Temple's bound for LiH₄⁶⁺ as a centred trigonal pyramid

Nucleus 1 (charge 3) is at (0,0,0); nuclei 2–4 (charge 1) are at height z = 0, 2 from the z axis, at azimuths 0°, 120° and 240°; nucleus 5 (charge 1) is at (0,0,1.2). They are held fixed. An electron in ℝ³, at distances r₁, …, r₅ from them, has H = −½Δ − 3/r₁ − 1/r₂ − 1/r₃ − 1/r₄ − 1/r₅ in atomic units. We enclose its ground energy E from a trial function's mean ⟨H⟩ and variance σ².

Bounds are rounded outwards (lower ones down, upper ones up), and gaps come from the printed numbers. Each basis's ⟨H⟩ and Eckart's numerator are rounded up, and ρ and Eckart's denominator down.

The point group C₃v makes the sites within {2–4} equivalent. The distances, which the sums use unrounded, are
site | to 1 | to 2 | to 3 | to 4 | to 5 | others' charge/distance, summed | ⟨H⟩ in its 1s orbital
1 | 0 | 2 | 2 | 2 | 1.2 | 2.33 | −6.83
2 | 2 | 0 | 3.46 | 3.46 | 2.33 | 2.51 | −2.91
5 | 1.2 | 2.33 | 2.33 | 2.33 | 0 | 3.79 | −3.75

The ground state has no node, so the group leaves it unchanged, and all trial functions below are invariant too. If ρ is at most the next level of that symmetry, then ⟨(H−E)(H−ρ)⟩ ≥ 0, so E ≥ ⟨H⟩ − σ²/(ρ − ⟨H⟩) once ⟨H⟩ < ρ. Birman–Schwinger with N Sturmian shells on each of the 5 sites and a bounded tail certifies these floors under the first three such levels:
N | lowest | second | third | time
2 | −9.42 | −4.95 | −4.54 | 20 ms
4 | −7.52 | −3.87 | −3.32 | 20 ms
6 | −7.09 | −3.69 | −3.17 | 30 ms
8 | −6.97 | −3.65 | −3.13 | 90 ms
12 | −6.89 | −3.62 | −3.10 | 0.6 s
16 | −6.867 | −3.614 | −3.091 | 4.2 s
So take ρ = −3.62.

As a first trial function u, add up
2e^(−0.8r₁²) + 10e^(−4r₁²) + 8e^(−25r₁²).
With T = −½Δ and V = T − H, normalized u has ⟨T⟩ = 4.67, ⟨V⟩ = 11.44, ‖Tu‖² = 77.6, 2⟨Tu,Vu⟩ = 216.6 and ⟨V²⟩ = 205.4. So ⟨H⟩ is in [−6.78, −6.77] and σ² = ‖Hu‖² − ⟨H⟩² ≈ 77.6 − 216.6 + 205.4 − 45.8, from unrounded integrals, is at most 20.7, which gives E ≥ −6.78 − 20.7/3.15 ≥ −13.4.

Now give each site Gaussians with exponents 0.2×2.5ʲ, j = 0–31 for s, 1–10 for p, 1–6 for d and 2–4 for f, and keep their combinations of that symmetry; the interval integrals take 5.1 s. Temple uses the Ritz vector, and Lehmann's bound is Temple's maximized over the basis, which grows in j or in angular momentum, whichever gives the smaller σ². The split is the percentage of σ² within 0.04 of a site, from 0.04 to 0.4, and beyond 0.4 (uncertified).
basis | size | ⟨H⟩ | σ² ≤ | split | Temple | Lehmann | its gap/(−E)
s, j≤3 | 12 | −6.404 | 20.1 | 38/54/8 | −13.63 | −8.70 | 34%
s, j≤6 | 21 | −6.824 | 15.2 | 87/13/<1 | −11.57 | −8.26 | 21%
s, j≤10 | 33 | −6.837 | 3.10 | 98/1/1 | −7.81 | −7.47 | 9.2%
s, j≤15 | 48 | −6.837 | 0.371 | 87/3/10 | −6.96 | −6.95 | 1.7%
s, j≤20 | 63 | −6.8379 | 0.0818 | 40/13/47 | −6.864 | −6.860 | 0.32%
sp, j≤20 | 103 | −6.8454 | 0.0361 | 90/2/8 | −6.857 | −6.857 | 0.17%
sp, j≤25 | 118 | −6.84543 | 0.00684 | 50/10/40 | −6.8476 | −6.8474 | 0.029%
sp, j≤31 | 136 | −6.845437 | 0.00379 | 9/19/72 | −6.84662 | −6.84638 | 0.014%
spd, j≤31 | 166 | −6.845585 | 0.000906 | 28/12/60 | −6.84587 | −6.84583 | 0.0036%
spdf, j≤31 | 190 | −6.845605 | 0.000511 | 47/12/41 | −6.84577 | −6.84574 | 0.0020%
In the last row Temple's bound is 0.000511/3.23 ≈ 0.00016 under ⟨H⟩, and beats the Sturmian floor −6.867.

Raising the top exponent from 1907 to 186265 divides σ² by 8.4 and lifts Temple's bound by 0.85, while the unrounded ⟨H⟩ moves by 6×10⁻⁵. A missing cusp costs variance in proportion to (charge × ψ)² at the site. The best ψ has |ψ| = 2.9 at {1}, |ψ| = 0.012 at {2–4} and |ψ| = 0.16 at {5}, which, counting every site, predicts shares of 100%, <1% and <1%; within 0.04 of the sites, the row s, j≤10 has 100%, <1% and <1%. In the row s, j≤3, Lehmann's vector cuts Temple's error, measured from −6.845605, 3.7-fold although only 36% of it is the wanted state; 37% is the last row's second Ritz state, at −3.61.

Leaving out some of the 190 functions moves the two unrounded bounds as follows:
left out | ⟨H⟩ rises by | Lehmann falls by
j>10 | 6.0×10⁻⁵ | 0.18
exponents up to 0.5 | 0.00050 | 0.00052
p | 0.0050 | 0.00086
d | 0.00012 | 0.00047
f | 1.9×10⁻⁵ | 8.7×10⁻⁵
those on {1} | 1.0 | 0.90
those on {2–4} | 7.2×10⁻⁵ | 0.00013
those on {5} | 0.0010 | 0.0013

With ρ = −4.95 from N = 2, Temple's last gap would be 0.00027 in place of 0.00016. Lehmann's method with two levels under ρ = −3.1 gives E ≥ −6.84573. Its floor for the second level of this symmetry, with the second Ritz value, puts that level in [−3.60843, −3.60760], which is [3.23717, 3.23813] above E. By Eckart's inequality, at most (⟨H⟩ − E)/(ρ − E) ≤ 0.00013/3.22 ≤ 4.1×10⁻⁵ of the last Ritz vector's squared norm lies outside the true state. Altogether −6.84573 ≤ E ≤ −6.845605.